Enclosing the natural occupation numbers of BeS

BeS has a bond of 1.75 Å, with z pointing from Be to S. Ĥ is the Coulomb Hamiltonian of 8 electrons (12 more are frozen) in 8 orbitals: 5σ² 6σ² 2π⁴ of Hartree–Fock (RHF) in cc-pVTZ, and the 4 virtual combinations closest to the ANO-RCC-MB space. Its rounded integrals define a finite-basis problem, not the continuum one. Energies are in mEh, with totals counted from E(RHF) = −412.142 Eh. The Fock levels are 5σ −857 (76% on S), 6σ −414 (83% on S), 2π −335 (79% on S), 7σ −38 (94% on Be), 3π 134 (79% on Be) and 8σ 449 (64% on Be). Percentages are uncertified weights of orbitals on atoms and, below, of vectors in excitations i → a of the RHF determinant (only the largest are listed).

ψ is the lowest of 492 ¹A₁ states (in C₂v), and n₁ ≥ … ≥ n₈ are the eigenvalues of its spin-summed one-electron density matrix. Given sharp floors L under its energy and β under the next level, bound them from the energies E and occupations of trial states φ: Ritz vectors in the Hartree–Fock determinant's Krylov spaces. Bounds are rounded outwards. Widths are taken from the printed bounds; other table entries, intermediate steps and diagnostics use unrounded values.

As an exception, sums of occupations come from their rounded bounds. The margin (±) from Weyl's inequality is rounded up.

The second ¹A₁ level (81% 6σ → 7σ), rounded down, is β = 68. A verified Cholesky factorization of Ĥ − β plus a rank-one term proves that only ψ lies below it (this step needs the whole matrix, and is not timed below). A converged Temple bound gives L ≈ −55.6642. By Eckart, the angle between φ and ψ has sin²θ ≤ (E − L)/(β − L). Half of any orbital's occupation is a probability, sin²α, and no measurement separates two states by more than their angle, so α moves by at most θ. By min–max this holds for each n_k.

Krylov 6 lies 1.1978 above L, so θ ≤ arcsin √(1.1978/123.664) ≈ 0.09858. Its n₅ = 0.0510 has α = 0.1604, so ψ's lies between 2 sin²(0.1604 − θ) and 2 sin²(0.1604 + θ), in [0.007, 0.132]. Its n₄ = 1.9501 has α = 1.4122, so ψ's lies between 2 sin²(1.4122 − θ) and 2 sin²(1.4122 + θ), in [1.870, 1.993]. Weyl's inequality with the trace distance gives only n₅ = 0.0510 ± 0.197, which does not even prove it positive. The last column divides by the uncertified true n₅ = 0.0504.
φ | dimension | ms to find φ | E − L | θ ≤ | true θ (uncertified) | n₄ of φ | of ψ | n₅ of φ | of ψ | width/n₅
RHF | 1 | <0.1 | 55.7 | 0.736 | 0.30 | 2 | [1.099, 2] | 0 | [0, 0.901] | 18
Krylov 2 | 2 | 1 | 14.8 | 0.354 | 0.18 | 1.9770 | [1.604, 2] | 0.0244 | [0, 0.401] | 8.0
Krylov 4 | 4 | 2 | 3.16 | 0.161 | 0.10 | 1.9570 | [1.816, 2] | 0.0441 | [0, 0.186] | 3.7
Krylov 6 | 6 | 3 | 1.20 | 0.0986 | 0.074 | 1.9501 | [1.870, 1.993] | 0.0510 | [0.007, 0.132] | 2.5
Krylov 8 | 8 | 3 | 0.469 | 0.0617 | 0.051 | 1.9490 | [1.902, 1.981] | 0.0521 | [0.020, 0.099] | 1.6
Krylov 12 | 12 | 4 | 0.0932 | 0.0275 | 0.023 | 1.9500 | [1.931, 1.966] | 0.0506 | [0.034, 0.070] | 0.71
Krylov 16 | 16 | 6 | 0.00487 | 0.00628 | 0.0029 | 1.9470 | [1.9429, 1.9510] | 0.0501 | [0.0462, 0.0542] | 0.16

With Krylov 16's θ ≤ 0.00628:
occupation | φ's natural orbital | in φ | α | in ψ
n₁ | 96% 5σ | 1.9953 | 1.5224 | [1.9940, 1.9965]
n₂, n₃ | 100% 2π | 1.9510 | 1.4136 | [1.9470, 1.9549]
n₄ | 96% 6σ | 1.9470 | 1.4073 | [1.9429, 1.9510]
n₅ | 76% 7σ | 0.0501 | 0.1590 | [0.0462, 0.0542]
n₆, n₇ | 100% 3π | 0.0501 | 0.1589 | [0.0462, 0.0541]
n₈ | 76% 8σ | 0.0053 | 0.0516 | [0.0040, 0.0067]

The weak occupations, from n₅ on, add up to [0.142, 0.170], while 8 less the others gives [0.142, 0.170]. Between 0.02 and 1.98, a common rule for choosing active orbitals, lie n₂ to n₇, and provably no others. Lowering L by 0.1 would widen n₅ to [0.033, 0.070], by 1 to [0.009, 0.122] and by 10 to [0, 0.357].

Varying Be–S, with new orbitals, Krylov 16 gives:
Be–S | E − L | β − L | θ ≤ | n₄ of φ | of ψ | n₅ of φ | of ψ
1.50 Å | 0.000859 | 136 | 0.00252 | 1.9617 (2π) | [1.9603, 1.9631] | 0.0390 (3π) | [0.0375, 0.0404]
1.75 Å | 0.00487 | 124 | 0.00628 | 1.9470 (6σ) | [1.9429, 1.9510] | 0.0501 (7σ) | [0.0462, 0.0542]
2.00 Å | 0.00977 | 110 | 0.00944 | 1.9033 (6σ) | [1.895, 1.912] | 0.0899 (7σ) | [0.082, 0.098]
2.40 Å | 0.0761 | 92 | 0.0288 | 1.8001 (6σ) | [1.764, 1.834] | 0.1802 (7σ) | [0.148, 0.215]
2.80 Å | 0.123 | 49 | 0.0500 | 1.7659 (6σ) | [1.698, 1.827] | 0.2285 (7σ) | [0.168, 0.296]

So n₅ rises at each step up to 2.40 Å.